Order of two Bloch levels at X in an orthorhombic lattice with space group Pmna

A particle in the infinite continuum has H = −∇² + V, with

V = −1.5 C₁ + 1.5 C₂ − 1.5 C₃
C₁ = sin y sin z
C₂ = cos x cos z
C₃ = cos x cos y cos z

The coordinates are the phases bᵢ·r of the cell's reciprocal basis, so ∇² = ∂x² + 0.75∂y² + 1.25∂z², with energies in units of ħ²b₁²/2m. Reciprocal vectors G = (h, j, l) have integer entries, and |G|² = h² + 0.75j² + 1.25l².

At Bloch vector k = (1/2, 0, 0), sector A is even under (x, y, z) → (−x, −y, −z), and odd under (−x, y, z). Sector B is even under (−x + π, −y, z + π) and (−x + π, y, −z + π). Bound their lowest levels, E_A and E_B, and Δ = E_B − E_A.

Bounds are rounded outwards (lower ones down, upper ones up), and each term in a sum's upper bound is rounded up. Percentages and bounds on Δ come from the printed numbers.

Term by term V ≥ −(1.5×1 + 1.5×1 + 1.5×1) = −4.5, and subdividing the cell proves V ≥ v = −3.01.

Sector A has symmetrized waves of kinetic energy 1, 1.5, 2.25, …, of which ten are needed.

function | kinetic energy t | mean square
f₁ = sin(x/2) sin y | 1 | 1/4
f₂ = sin(x/2) sin z | 1.5 | 1/4
f₃ = sin(x/2) sin(y + z) | 2.25 | 1/4
f₄ = sin(x/2) sin(y − z) | 2.25 | 1/4
f₅ = sin(3x/2) sin(y + z) | 4.25 | 1/4
f₆ = sin(3x/2) sin(y − z) | 4.25 | 1/4
f₇ = sin(x/2) sin(2y + z) | 4.5 | 1/4
f₈ = sin(x/2) sin(2y − z) | 4.5 | 1/4
f₉ = sin(3x/2) sin(2y + z) | 6.5 | 1/4
f₁₀ = sin(3x/2) sin(2y − z) | 6.5 | 1/4

C₁f₁ = (1/2) f₂ − (1/4) f₇ + (1/4) f₈
C₂f₁ = −(1/4) f₃ − (1/4) f₄ + (1/4) f₅ + (1/4) f₆
C₃f₁ = −(1/8) f₇ − (1/8) f₈ + (1/8) f₉ + (1/8) f₁₀
Vf₁ = −0.75 f₂ − 0.375 f₃ − 0.375 f₄ + 0.375 f₅ + 0.375 f₆ + 0.5625 f₇ − 0.1875 f₈ − 0.1875 f₉ − 0.1875 f₁₀

So f₁ has energy θ = 1, and squared couplings (after normalization) w₂ = 0.75² = 0.5625, w₃ = 0.375² = 0.140625, w₄ = 0.375² = 0.140625, w₅ = 0.375² = 0.140625, w₆ = 0.375² = 0.140625, w₇ = 0.5625² = 81/256, w₈ = 0.1875² = 9/256, w₉ = 0.1875² = 9/256 and w₁₀ = 0.1875² = 9/256. W = V − v is nonnegative with mean 3.01 in f₁, so Cauchy–Schwarz gives W ≥ |Wf₁⟩⟨Wf₁|/⟨f₁, Wf₁⟩ (Aronszajn). This rank-one term lifts the lowest level of −∇² + v from −2.01 to at least E, for any E between that and the next level, −1.51, at which Σ w/(t + v − E) ≤ 3.01²/(E + 2.01) − 3.01. At E = −1.55 the left side is 0.5625/0.04 + 0.28125/0.79 + 0.28125/2.79 + 0.3515625/3.04 + 0.0703125/5.04 ≤ 14.063 + 0.357 + 0.101 + 0.116 + 0.014 = 14.651 and the right is at least 16.685, so E_A ≥ −1.55. V averages 0 in f₂, so f₁ + u f₂ has energy (1 − 1.5 u + 1.5 u²)/(1 + u²), and u = 0.72 gives E_A ≤ 0.46.

Sector B starts at t = 0.25, 1, 1.5, …, of which seven are needed.

function | t | mean square
g₁ = cos(x/2) + sin(x/2) | 0.25 | 1
g₂ = cos(x/2) cos z − sin(x/2) cos z | 1.5 | 1/2
g₃ = cos(x/2) cos(y + z) − sin(x/2) cos(y − z) | 2.25 | 1/2
g₄ = sin(x/2) cos(y + z) − cos(x/2) cos(y − z) | 2.25 | 1/2
g₅ = cos(3x/2) cos z + sin(3x/2) cos z | 3.5 | 1/2
g₆ = cos(3x/2) cos(y + z) + sin(3x/2) cos(y − z) | 4.25 | 1/2
g₇ = sin(3x/2) cos(y + z) + cos(3x/2) cos(y − z) | 4.25 | 1/2

C₁g₁ = −(1/2) g₃ − (1/2) g₄
C₂g₁ = (1/2) g₂ + (1/2) g₅
C₃g₁ = (1/4) g₃ − (1/4) g₄ + (1/4) g₆ + (1/4) g₇
Vg₁ = 0.75 g₂ + 0.375 g₃ + 1.125 g₄ + 0.75 g₅ − 0.375 g₆ − 0.375 g₇

Here θ = 0.25, and w₂ = 0.75²/2 = 0.28125, w₃ = 0.375²/2 = 0.0703125, w₄ = 1.125²/2 = 0.6328125, w₅ = 0.75²/2 = 0.28125, w₆ = 0.375²/2 = 0.0703125 and w₇ = 0.375²/2 = 0.0703125. Now W has mean 3.01, and E = −2.02 lies between −2.76 and −2.01. The sum is 0.28125/0.51 + 0.703125/1.26 + 0.28125/2.51 + 0.140625/3.26 ≤ 0.552 + 0.559 + 0.113 + 0.044 = 1.268, against 3.01²/0.74 − 3.01 ≥ 9.233, so E_B ≥ −2.02. V averages 0 in g₄, so g₁ + u g₄ has energy (0.25 + 1.125 u + 1.125 u²)/(1 + 0.5 u²), and u = −0.49 gives E_B ≤ −0.02.

So far −2.48 ≤ Δ ≤ 1.53, which leaves the order open. Now let P project on a sector's n functions of least kinetic energy, listed above or not. Ritz's upper bound ignores the rest. Schur's lower bound keeps the couplings to them, but lowers V to −3.01 among them. Aronszajn's lowers W = V + 3.01 ≥ 0 to WP(PWP)⁻¹PW, and also bounds the second level, which Temple's inequality needs.

sector | n | Ritz (upper) | Schur | Aronszajn | Temple | (upper − best lower)/splitting | time
A | 1 | 1.00 | −1.76 | −1.55 | no bound | 412% | 4 ms
A | 4 | 0.36 | −0.23 | −0.11 | no bound | 76% | 4 ms
A | 9 | 0.31 | 0.01 | 0.05 | −0.28 | 42% | 4 ms
A | 20 | 0.192 | 0.176 | 0.177 | 0.127 | 2.4% | 5 ms
A | 46 | 0.18224 | 0.18153 | 0.18156 | 0.17647 | 0.11% | 9 ms
A | 102 | 0.1816856 | 0.1816789 | 0.1816791 | 0.1815884 | 0.0010% | 24 ms
B | 1 | 0.25 | −2.02 | −2.02 | no bound | 366% | 4 ms
B | 3 | 0.04 | −1.40 | −1.15 | no bound | 192% | 4 ms
B | 7 | −0.26 | −0.71 | −0.63 | −2.02 | 60% | 4 ms
B | 17 | −0.412 | −0.452 | −0.448 | −0.630 | 5.8% | 5 ms
B | 38 | −0.4359 | −0.4385 | −0.4384 | −0.4622 | 0.40% | 8 ms
B | 84 | −0.437889 | −0.437953 | −0.437951 | −0.438997 | 0.010% | 18 ms
B | 185 | −0.43794346 | −0.43794356 | −0.43794356 | −0.43794636 | 1.6×10⁻⁵% | 70 ms

Hence −0.61962916 ≤ Δ ≤ −0.61962256, and B is lower. Among all the levels at this k (uncertified), E_A is shared by bands 3 and 4 and E_B is shared by bands 1 and 2.

First-order perturbation theory gives Δ = −0.75. Second order gives 1 − 0.5625/0.5 − 0.28125/1.25 − 0.28125/3.25 − 0.3515625/3.5 − 0.0703125/5.5 ≈ −0.5498 for A, which is provably too low, by about 118% of |Δ|. For B it gives 0.25 − 0.28125/1.25 − 0.703125/2 − 0.28125/3.25 − 0.140625/4 ≈ −0.4483, which is provably too low, by about 1.7% of |Δ|.

Against E_B ≈ −0.438, at n = 7 the Ritz value, −0.269, is 0.169 too high and the Schur bound, −0.702, is 0.264 too low. The omitted part of the state has mean kinetic energy 4.3 and mean potential −0.7 (uncertified), where the bound assumes −3.01. Giving every omitted function the least of their kinetic energies, 3.25, makes the Schur bound −0.966, which multiplies its error by 2.0. Using the floor −4.5 instead makes the Schur bound −1.409, which multiplies its error by 3.7.